A particle in a polyiamond of 15 triangles

·· ·· ·· ▲A ·· ·· ··
▲B ▼C ▲D ▼E ▲F ▼G ▲H
▼I ▲J ▼K ▲L ▼M ·· ▼N
·· ▼O ·· ·· ·· ·· ··

These equilateral triangles of side 1 are joined along their common edges. Bound the lowest eigenvalue λ₁ of the continuum −∇² with hard walls. Is the uncorrected Crouzeix–Raviart level a lower bound?

Bounds are rounded outwards (lower ones down, upper ones up), and the tabulated levels μ are rounded down. Gaps and percentages come from the printed numbers.

The area is 15√3/4, so Faber–Krahn gives λ₁ ≥ 2.797. Along the three lattice directions, chord lengths ℓ are at most (4, 3, 2) in D and E; (3, 3, 2) in J and K; (4, 2, 2) in B, C, F and G. Each chord costs at least π²/ℓ², |∇ψ|² is 2/3 of the three squared derivatives' sum, and no triangle, listed or not, has a smaller Σ1/ℓ² than the first, so λ₁ ≥ (2π²/3)(1/16 + 1/9 + 1/4) ≥ 2.787.

Crouzeix–Raviart functions are linear on each triangle and match only at edge midpoints. Their lowest level μ obeys μu = 16u − 4s, where s sums u over the other edges of an edge's two triangles. By Collatz–Wielandt, the largest s/u for any positive u on the 16 inner edges bounds μ from below:

edge | u | s | s/u ≤
AE | 55 | 96 + 78 = 174 | 3.164
BC | 30 | 24 + 71 = 95 | 3.167
BI | 24 | 30 + 45 = 75 | 3.125
CD | 71 | 30 + 96 + 99 = 225 | 3.170
DE | 96 | 55 + 71 + 99 + 78 = 303 | 3.157
DK | 99 | 71 + 96 + 79 + 68 = 314 | 3.172
EF | 78 | 55 + 96 + 46 + 51 = 248 | 3.180
FG | 46 | 78 + 51 + 17 = 146 | 3.174
FM | 51 | 78 + 46 + 38 = 162 | 3.177
GH | 17 | 46 + 6 = 52 | 3.059
HN | 6 | 17 | 2.834
IJ | 45 | 24 + 79 + 39 = 142 | 3.156
JK | 79 | 99 + 45 + 39 + 68 = 251 | 3.178
JO | 39 | 45 + 79 = 124 | 3.180
KL | 68 | 99 + 79 + 38 = 216 | 3.177
LM | 38 | 51 + 68 = 119 | 3.132

So μ ≥ 16 − 4×124/39 = 128/39, from EF and JO. Liu's bound 1/λ₁ ≤ 1/μ + (0.1893h)² allows for what such functions miss on triangles of side h. With h = 1 it gives λ₁ ≥ 2.936. From above, take a continuous piecewise linear ψ with these values on the lattice with h = 1/2, where dots lie on the wall:

                 ·
               ·   ·
     ·   ·   ·   6   ·   ·   ·
   ·   8  13  15  12   5   1   ·
 ·   8  16  20  18  10   ·   0   ·
   ·  10  14  14   9   ·   ·   ·
     ·   5   ·   ·   ·       ·
       ·   ·
         ·

With Σψ² = 2406 and Σψψ′ = 5420 over neighbouring pairs, λ₁ ≤ 32(7218 − 5420)/(7218 + 5420) ≤ 4.553. On finer meshes, the same two methods give:

h | edges | μ | lower | upper | gap/upper | time
1/2 | 77 | 3.823 | 3.696 | 4.545 | 19% | 9 ms
1/4 | 334 | 3.9947 | 3.959 | 4.218 | 6.1% | 20 ms
1/8 | 1388 | 4.0530 | 4.0438 | 4.1247 | 2.0% | 40 ms
1/16 | 5656 | 4.07279 | 4.0704 | 4.0967 | 0.64% | 0.3 s (also bounding λ₂ to λ₅)

Given λ₂ ≥ 7.62 from the last mesh, Lehmann–Goerisch with 1733 quartic functions narrows this to 4.083308 ≤ λ₁ ≤ 4.083396.

At h = 1, μ ≈ 3.328. With λ₁ ≈ 4.0834, and from h = 1 to 1/16, μ/λ₁ − 1 is −18%, −6.4%, −2.2%, −0.74% and −0.26%. So μ isn't seen to exceed λ₁ on these meshes, though only Liu's term guarantees a bound. That term accounts for 33% of the slack at h = 1/2 and 18% at 1/16.